5 fermions (3 up, 2 down) with linear attraction and Coulomb repulsion in 2D

In the 2D continuum (ħ = 1), 5 fermions (3 up, 2 down) have H = Σ pᵢ²/2 + Σ (1/rᵢⱼ + rᵢⱼ), with 10 pairs. Bound the lowest energy E at zero total momentum.

Final and intermediate bounds are rounded outwards (lower ones down, upper ones up), with their coefficients rounded in the safe direction. Gaps come from the printed numbers.

1. Hall and Post's identity. At zero total momentum Σ pᵢ² = Σ (pᵢ − pⱼ)²/5, so H is 2/5 of a sum over pairs of h = −∇² + 5/(2r) + 5r/2. Total spin at least 1/2 makes at least 3·5·3/8 + 3/8 = 6 of the 10 pairs triplets on average, and those are odd in r. Odd levels lie higher, so that least number is the worst case.

2. A Coulomb envelope. Positive powers of r are convex in 1/r, so they lie above their tangents, and −∇² − g/r ≥ −g²/(2ℓ + 1)² at angular momentum ℓ.
Touching at r = 1.09, h ≥ −∇² + 5.45 − 0.47025/r ≥ 5.45 − 0.47025²/1 ≥ 5.2288 for even pairs.
Touching at r = 1.5, h ≥ −∇² + 7.5 − 3.125/r ≥ 7.5 − 3.125²/9 ≥ 6.4149 for odd pairs.
So E ≥ 1.6·5.2288 + 2.4·6.4149 ≥ 23.761.

3. Local energies. If φu > 0 and Q = r(h − ε)(φu)/φ ≥ 0, then h ≥ ε at that angular momentum, by Barta's inequality. The polynomial u is the series solution of Q = 0, cut off and rounded down.
Even pairs are lowest at ℓ = 0.
ε = 5.7, φ = exp(−r): Q = −ru″ − (1 − 2r)u′ + (3.5 − 6.7r + 2.5r²)u.
Then u = 1 + 3.5r gives Q ≥ 12.55r − 20.95r² + 8.75r³ ≥ 0, as 20.95² ≤ 4·12.55·8.75.
ε = 6.10, φ = exp(−2r): Q = −ru″ − (1 − 4r)u′ + (4.5 − 10.1r + 2.5r²)u.
Then u = 1 + 4.5r + 7.0r² + 4.9r³ gives Q ≥ 0.15r + 0.45r² + 21.4r³ − 32.0r⁴ + 12.2r⁵ ≥ 0, as 32.0² ≤ 4·21.4·12.2.
ε = 6.23, φ = exp(−2.4r): Q = −ru″ − (1 − 4.8r)u′ + (4.9 − 11.99r + 2.5r²)u.
Then u = 1 + 4.9r + 8.88r² + 8.05r³ + 3.82r⁴ gives Q ≥ 0.02r + 0.059r² + 0.0238r³ + 17.74r⁴ − 25.68r⁵ + 9.55r⁶ ≥ 0, as 25.68² ≤ 4·17.74·9.55.
Odd pairs are lowest at ℓ = 1.
ε = 6.6, φ = r·exp(−1.4r): Q = −ru″ − (3 − 2.8r)u′ + (6.7 − 8.56r + 2.5r²)u.
Then u = 1 + 2.2r gives Q ≥ 0.1 + 12.3r − 16.4r² + 5.5r³ ≥ 0, as 16.4² ≤ 4·12.3·5.5.
ε = 6.8, φ = r·exp(−2r): Q = −ru″ − (3 − 4r)u′ + (8.5 − 10.8r + 2.5r²)u.
Then u = 1 + 2.8r + 3.0r² gives Q ≥ 0.1 + 0.2r + 21.7r² − 25.4r³ + 7.5r⁴ ≥ 0, as 25.4² ≤ 4·21.7·7.5.
ε = 6.98, φ = r·exp(−2.3r): Q = −ru″ − (3 − 4.6r)u′ + (9.4 − 12.27r + 2.5r²)u.
Then u = 1 + 3.13r + 3.94r² + 2.49r³ gives Q ≥ 0.01 + 0.03r + 0.0289r² + 17.24r³ − 20.71r⁴ + 6.225r⁵ ≥ 0, as 20.71² ≤ 4·17.24·6.225.
The first polynomials give E ≥ 1.6·5.7 + 2.4·6.6 = 24.96, and the last E ≥ 1.6·6.23 + 2.4·6.98 = 26.72.

4. A trial state. Fill the unit oscillator's orbitals, labelled by right and left circular quanta: (0,0) (1,0) (0,1) for spin up; (0,0) (1,0) for spin down. The pair distribution follows from the form factors ⟨a|e^(ik·r)|b⟩, quoted without e^(−x/2), where x = k²/2. Each mode contributes the Laguerre polynomial Lₙ(y) on the diagonal, and the squared modulus (m!/n!)y^(n−m)[Lₘ^(n−m)(y)]² between m < n quanta, with y = x/2. The squared form factors between different orbitals are x/2 for (0,0)(1,0), (0,0)(0,1); x²/4 for (1,0)(0,1).
The diagonal form factors sum to 5 − 3x/2, whose square is 25 − 15x + 9x²/4.
Exchange removes the sum of all squared moduli, 3 + x² (spin up) and 2 + x²/4 (spin down).
Halving the rest, Σ⟨e^(ik·rᵢⱼ)⟩ = (10 − 15x/2 + x²/2)e^(−x). By Fourier transformation, xʲe^(−x) adds to ⟨rˢ⟩ the Gaussian's value times (−s/2)(1 − s/2)…(j − 1 − s/2).
In Σ⟨1/rᵢⱼ⟩ the powers of x count as 1, 1/2, 3/4 times √(π/2), which gives (10 − 15/4 + 3/8)·√(π/2) ≤ 8.3033.
In Σ⟨rᵢⱼ⟩ the powers of x count as 1, −1/2, −1/4 times √(π/2), which gives (10 + 15/4 − 1/8)·√(π/2) ≤ 17.077.
No particle can lose a quantum, so the centre of mass is in its ground state, and the relative motion has the oscillator energy 3 + 4 = 7, half of it kinetic.

5. The upper bound. Stretching that state by t gives ⟨H⟩ ≤ 7/(2t²) + 8.3033/t + 17.077t. At t = 0.96, E ≤ 28.841.

Result: 26.72 ≤ E ≤ 28.841. Relative to the trial state's kinetic energy, (7/2)/0.96² ≈ 3.80, the gaps are 134% (Coulomb envelope), 102% (first polynomial) and 55.8% (last polynomial). The pair's numerical solution, which guided each ε, would give 27.501 (uncertified).

Second case. 5 fermions (3 up, 2 down) have H = Σ pᵢ²/2 + Σ (2/rᵢⱼ + rᵢⱼ), with 10 pairs.

1. Hall and Post's identity. At zero total momentum Σ pᵢ² = Σ (pᵢ − pⱼ)²/5, so H is 2/5 of a sum over pairs of h = −∇² + 5/r + 5r/2. Total spin at least 1/2 makes at least 3·5·3/8 + 3/8 = 6 of the 10 pairs triplets on average, and those are odd in r.

2. A Coulomb envelope.
Touching at r = 1.46, h ≥ −∇² + 7.3 − 0.329/r ≥ 7.3 − 0.329²/1 ≥ 7.1917 for even pairs.
Touching at r = 1.74, h ≥ −∇² + 8.7 − 2.569/r ≥ 8.7 − 2.569²/9 ≥ 7.9666 for odd pairs.
So E ≥ 1.6·7.1917 + 2.4·7.9666 ≥ 30.626.

3. Local energies.
Even pairs are lowest at ℓ = 0.
ε = 7.7, φ = exp(−1.2r): Q = −ru″ − (1 − 2.4r)u′ + (6.2 − 9.14r + 2.5r²)u.
Then u = 1 + 6.2r + 11r² gives Q ≥ 0.18r + 66.8r² − 85.1r³ + 27.5r⁴ ≥ 0, as 85.1² ≤ 4·66.8·27.5.
ε = 7.9, φ = exp(−1.6r): Q = −ru″ − (1 − 3.2r)u′ + (6.6 − 10.46r + 2.5r²)u.
Then u = 1 + 6.6r + 13.5r² + 12.1r³ gives Q ≥ 0.22r + 0.064r² + 71.31r³ − 92.82r⁴ + 30.25r⁵ ≥ 0, as 92.82² ≤ 4·71.31·30.25.
ε = 8.08, φ = exp(−2.2r): Q = −ru″ − (1 − 4.4r)u′ + (7.2 − 12.92r + 2.5r²)u.
Then u = 1 + 7.2r + 17.65r² + 21.31r³ + 14.04r⁴ gives Q ≥ 0.086r² + 0.046r³ + 116.99r⁴ − 128.13r⁵ + 35.1r⁶ ≥ 0, as 128.13² ≤ 4·116.99·35.1.
Odd pairs are lowest at ℓ = 1.
ε = 8.0, φ = r·exp(−r): Q = −ru″ − (3 − 2r)u′ + (8 − 9r + 2.5r²)u.
Then u = 1 + 2.6r gives Q ≥ 0.2 + 17r − 20.9r² + 6.5r³ ≥ 0, as 20.9² ≤ 4·17·6.5.
ε = 8.3, φ = r·exp(−1.6r): Q = −ru″ − (3 − 3.2r)u′ + (9.8 − 10.86r + 2.5r²)u.
Then u = 1 + 3.2r + 3.8r² gives Q ≥ 0.2 + 0.34r + 29.3r² − 33.3r³ + 9.5r⁴ ≥ 0, as 33.3² ≤ 4·29.3·9.5.
ε = 8.47, φ = r·exp(−2r): Q = −ru″ − (3 − 4r)u′ + (11 − 12.47r + 2.5r²)u.
Then u = 1 + 3.66r + 5.30r² + 3.83r³ gives Q ≥ 0.02 + 0.03r + 0.1098r² + 31.14r³ − 34.52r⁴ + 9.575r⁵ ≥ 0, as 34.52² ≤ 4·31.14·9.575.
The first polynomials give E ≥ 1.6·7.7 + 2.4·8.0 = 31.52, and the last E ≥ 1.6·8.08 + 2.4·8.47 = 33.256.

4. A trial state. As in the last case.

5. The upper bound. Stretching that state by t gives ⟨H⟩ ≤ 7/(2t²) + 16.607/t + 17.077t. At t = 1.15, E ≤ 36.726.

Result: 33.256 ≤ E ≤ 36.726. Relative to the trial state's kinetic energy, (7/2)/1.15² ≈ 2.65, the gaps are 230% (Coulomb envelope), 196% (first polynomial) and 131% (last polynomial). The pair's numerical solution would give 34.336 (uncertified).